The scattering length of the finite-range potential (2 − 3r)² in the s wave, bounded by its Born series

In the continuum in three dimensions, H = −∇² + g v(r) (ħ = 1, mass ½), with v(r) = (2 − 3r)² for r < 1 and v = 0 beyond. At zero energy and ℓ = 0 the radial function R approaches 1 − a/r. How tightly do N Born terms confine a at g = −4.7 and g = 8, and what changes with ℓ = 1?

Bounds are rounded outwards (lower ones down, upper ones up), as is the limit on the eigenvalues x, but coefficients in formulas go to the nearest. Percentages, except shares of μ, come from the printed numbers.

Expand R = Σ(−g)ⁿfₙ from the free solution f₀ = 1. Later orders are bounded and solve −fₙ₊₁″ − 2fₙ₊₁′/r = v fₙ with fₙ₊₁′(1) = −fₙ₊₁(1). Then a = m₀g − m₁g² + m₂g³ − …, with mₙ = fₙ₊₁(1).

v f₀ = 4 − 12r + 9r²
f₁ = 1/4 − 2r²/3 + r³ − 9r⁴/20
m₀ = 2/15 ≈ 0.1333333
v f₁ = 1 − 3r − 5r²/12 + 12r³ − 99r⁴/5 + 72r⁵/5 − 81r⁶/20
f₂ = 157/3360 − r²/6 + r³/4 + r⁴/48 − 2r⁵/5 + 33r⁶/70 − 9r⁷/35 + 9r⁸/160
m₁ = 3/140 ≈ 0.02142857
v f₂ = 157/840 − 157r/280 − 827r²/3360 + 3r³ − 53r⁴/12 + 2r⁵/5 + 3849r⁶/560 − 72r⁷/7 + 423r⁸/56 − 837r⁹/280 + 81r¹⁰/160
f₃ = 3607/443520 − 157r²/5040 + 157r³/3360 + 827r⁴/67200 − r⁵/10 + 53r⁶/504 − r⁷/140 − 1283r⁸/13440 + 4r⁹/35 − 423r¹⁰/6160 + 279r¹¹/12320 − 27r¹²/8320
m₂ = 6463/1801800 ≈ 0.003586969
m₃ ≈ 0.0006067855, m₄ ≈ 0.0001029239, m₅ ≈ 0.00001747018

These are moments of a positive measure μ on the eigenvalues x of the Birman–Schwinger kernel K = √v (−∇²)⁻¹ √v, and a = ∫ g dμ/(1 + gx). Here Tr K = 1/4 = 0.25 and Tr K² = 13/420 ≈ 0.030952, which exceeds each x², so 0 < x < 1/5.6. For g > −5.6, Jensen's inequality for dμ shows that (2g/15)/(1 + 9g/56) is below a for repulsion and above it for attraction. For x dμ it gives a ≤ 2g/15 − (3g²/140)/(1 + 6463g/38610). For (1 − 5.6x)dμ, whose mean is (m₁ − 5.6m₂)/(m₀ − 5.6m₁) = 6043/60060, it gives a ≥ (143g/4682)/(1 + 6043g/60060) + (7219g/70230)/(1 + 5g/28). With m₀m₂ − m₁² = 7219/378378000, m₀m₃ − m₁m₂ = 409/101209500 and m₁m₃ − m₂² ≈ 1.3620×10⁻⁷, the two-point Gauss rule sharpens the first formula to (2g/15 + 0.00681305g²)/(1 + 0.211812g + 0.00713897g²). Decimals are shown rounded, while these formulas, the Born sums and the bounds use unrounded ones. The tables use such rules for N moments, fixing nodes at the ends of the range as needed (Radau, Lobatto), and gaps are relative to a as found by direct integration.

At g = −4.7 the sector has no bound state, since 4.7 < 5.6:
N | Born sum | lower | upper | gap
1 | −0.6267 | −3.90 | −0.62 | 112%
2 | −1.100 | −3.58 | −2.56 | 35%
3 | −1.472 | −3.28 | −2.846 | 15%
4 | −1.769 | −3.12 | −2.93598 | 6.3%
5 | −2.005 | −2.9396 | −2.936568 | 0.10%
6 | −2.193 | −2.93673 | −2.93659445 | 0.0046%
Direct integration (uncertified) gives −2.93659492, so the four-term sum misses by 40% and the Gauss rule by 0.021%.

At g = 8 the series diverges, its radius being below m₀/m₁ ≈ 6.222:
N | Born sum | lower | upper | gap
1 | 1.067 | 0.439 | 1.067 | 132%
2 | −0.3048 | 0.466 | 0.502 | 7.5%
3 | 1.532 | 0.4739 | 0.4804 | 1.4%
4 | −0.9536 | 0.476837 | 0.4783 | 0.31%
5 | 2.419 | 0.476846 | 0.4768594 | 0.0028%
Direct integration (uncertified) gives 0.4768579, so the upper bound has 99% of the slack at N = 4. The hard sphere's a ≤ 1 beats the upper bound up to N = 1.

With ℓ = 1, R approaches r − a/r², R/r = Σ(−g)ⁿfₙ, f₀ = 1 and −fₙ₊₁″ − 4fₙ₊₁′/r = v fₙ with fₙ₊₁′(1) = −3fₙ₊₁(1):
v f₀ = 4 − 12r + 9r²
f₁ = 1/12 − 2r²/5 + 2r³/3 − 9r⁴/28
m₀ = 1/35 ≈ 0.02857143
v f₁ = 1/3 − r − 17r²/20 + 112r³/15 − 451r⁴/35 + 69r⁵/7 − 81r⁶/28
f₂ = 1541/352800 − r²/30 + r³/18 + 17r⁴/560 − 14r⁵/75 + 451r⁶/1890 − 69r⁷/490 + 81r⁸/2464
m₁ = 2/2079 ≈ 0.0009620010
m₂ = 16568/496621125, m₃ ≈ 1.174038×10⁻⁶
Now Tr K = 1/12 ≈ 0.083333 and Tr K² = 79/44100 ≈ 0.0017914, so 0 < x < 1/23. For g > −23, 0.0211138g/(1 + 96686g/3200925) + 0.00745765g/(1 + g/23) ≤ a ≤ g/35 − (2g²/2079)/(1 + 8284g/238875). At g = −4.7 that is −0.159707 ≤ a ≤ −0.159674, around the integrated −0.15968769, a gap of 0.021% instead of 15%. The Gauss rule (g/35 + 0.000531759g²)/(1 + 0.0522816g + 0.000592673g²) gives a ≤ −0.15968747. Numerically, the largest x is 1/27.88 instead of 1/5.890, and its share of μ 87% instead of 93%.